Relaxation rate of a kinetically constrained three-state chain

In equilibrium the sites of an infinite chain independently hold 0, 1 or 2, with probabilities 1/4, 1/2 and 1/4. Site i is redrawn at rate 1 in the surroundings 0·0, 0·1, 0·2, 1·0, 1·1, 2·1 (the dot is site i), and is frozen otherwise. Bound the generator's gap Δ.

All bounds are rounded outwards (lower ones down, upper ones up). The percentage width comes from the printed bounds.

Minus the generator is H = Σhᵢ, where hᵢ = g(1 − average over site i), and the rate g depends on the context, which is written with a dot for that site. A site with 1 on its right is always mobile, so that string can spread to free any site, and only constants are invariant.

On 2 free sites (in parentheses) between fixed ones, the slowest blocks of H are
0(00,01,02,10,11,12,20,21,22)2: [[6,−2,−1,−2,0,0,−1,0,0], [−1,5,−1,0,−2,0,0,−1,0], [−1,−2,6,0,0,−2,0,0,−1], [−1,0,0,2,0,0,−1,0,0], [0,−1,0,0,2,0,0,−1,0], [0,0,−1,0,0,2,0,0,−1], [−1,0,0,−2,0,0,3,0,0], [0,−1,0,0,−2,0,0,3,0], [0,0,−1,0,0,−2,0,0,3]]/4, characteristic polynomial x(x − 1)⁴(4x² − 8x + 1)², eigenvalues 0, (2 − √3)/2 (×2), 1 (×4), (2 + √3)/2 (×2)
1(00,01,02,10,11,20,21)2: [[6,−2,−1,−2,0,−1,0], [−1,5,−1,0,−2,0,−1], [−1,−2,3,0,0,0,0], [−1,0,0,2,0,−1,0], [0,−1,0,0,2,0,−1], [−1,0,0,−2,0,3,0], [0,−1,0,0,−2,0,3]]/4, characteristic polynomial x(x − 1)²(16x² − 32x + 13)(4x² − 8x + 1), eigenvalues 0, (2 − √3)/2, (4 − √3)/4, 1 (×2), (4 + √3)/4, …

Upper bounds. A test function Σₓe^(ikx)uₓ gives Δ ≤ f/S, its Dirichlet form over its variance, per site. Below, [w] is 1 where the string w occurs and 0 elsewhere. For u = [222] at k = 0, f sums probability × rate × |change|² over one direction of each move that contributes: 0(2→0)22 1/256 × 1/4 × 1; 0(2→1)22 1/256 × 1/2 × 1; 22(2→0)1 1/128 × 1/4 × 1; 22(2→1)1 1/128 × 1/2 × 1. S is the Fourier sum of the covariances at all distances. The best few distinct bounds from each length of string, with k the best multiple of π/2 or π/3 for each u:
u | mean | covariance at distance 0, 1, … | k | S | f | Δ ≤
[0] | 1/4 | 3/16 | 0 | 3/16 | 9/64 | 3/4
[12] | 1/8 | 7/64, −1/64 | π | 9/64 | 11/128 | 11/18
[22] | 1/16 | 15/256, 3/256 | 0 | 21/256 | 9/256 | 3/7
[122] | 1/32 | 31/1024, −1/1024, −1/1024 | π/2 | 33/1024 | 1/64 | 16/33
[222] | 1/64 | 63/4096, 15/4096, 3/4096 | 0 | 99/4096 | 9/1024 | 4/11
Optimizing u on 1, 2, 3, 4, 5 sites (2, 6, 18, 54, 162 parameters, 0.09 s) gives Δ ≤ 3/4, 0.372, 0.200, 0.143, 0.120 at k = 0.

Lower bounds. Let εₘ be the least nonzero level of m consecutive terms with the worst fixed boundary. Terms more than 1 apart commute, so their products are ≥ 0, and ‖h‖ ≤ 1. Squaring the block and adding its translates, as Knabe did, then gives Δ ≥ (mεₘ − 1)/(m − 1), which no length below makes positive. More flexibly, a semidefinite program makes Σᵢⱼhᵢhⱼ/(m − |i − j|) − γΣhᵢ/m + Y⊗1 − 1⊗Y ≥ 0 on the block, where Y acts on the excited states of m − 1 terms, within each class of strings that they connect. Over all translates Y cancels and only distant products are missing, so H² ≥ γH and Δ ≥ γ.
m | largest matrix | εₘ ≥ | that boundary | unknowns in Y | γ | seconds
2 | 9 | 0.1339 | 0…2 | 18 | fails (≈ −0.41) | 0.02
3 | 27 | 0.0346 | 2…2 | 260 | fails (≈ −0.027) | 0.06
4 | 81 | 0.0279 | 2…2 | 2859 | 0.0128 | 5
5 | 243 | 0.0230 | 0…2 | – | not run | 0.2

What mattered at m = 4. Each version of that inequality is limited by a worst block state (uncertified), whose products at distance 0, 1, … add up to about the best γ, in units of its energy. With Y = 0 it has 11, 47, 40, 2% of its energy on successive terms, whereas Y forces equal shares.
version | % of its energy in the leading contexts | products by distance | γ
Y = 0 | 0·2: 80, 2·1: 12, 0·1: 6, 0·0: 2, the rest: <1 | 1.000, −1.308, 0.031, 0.002 | none
no products beyond distance 1 | 0·2: 74, 1·0: 12, 0·0: 10, 1·1: 2, the rest: 2 | 1.000, −1.216 | none
full | 0·2: 81, 1·0: 8, 0·0: 6, 1·1: 3, the rest: 2 | 1.0000, −1.1513, 0.1579, 0.0063 | 0.0128

So 0.0128 ≤ Δ ≤ 0.120, a width of 89% of the upper bound.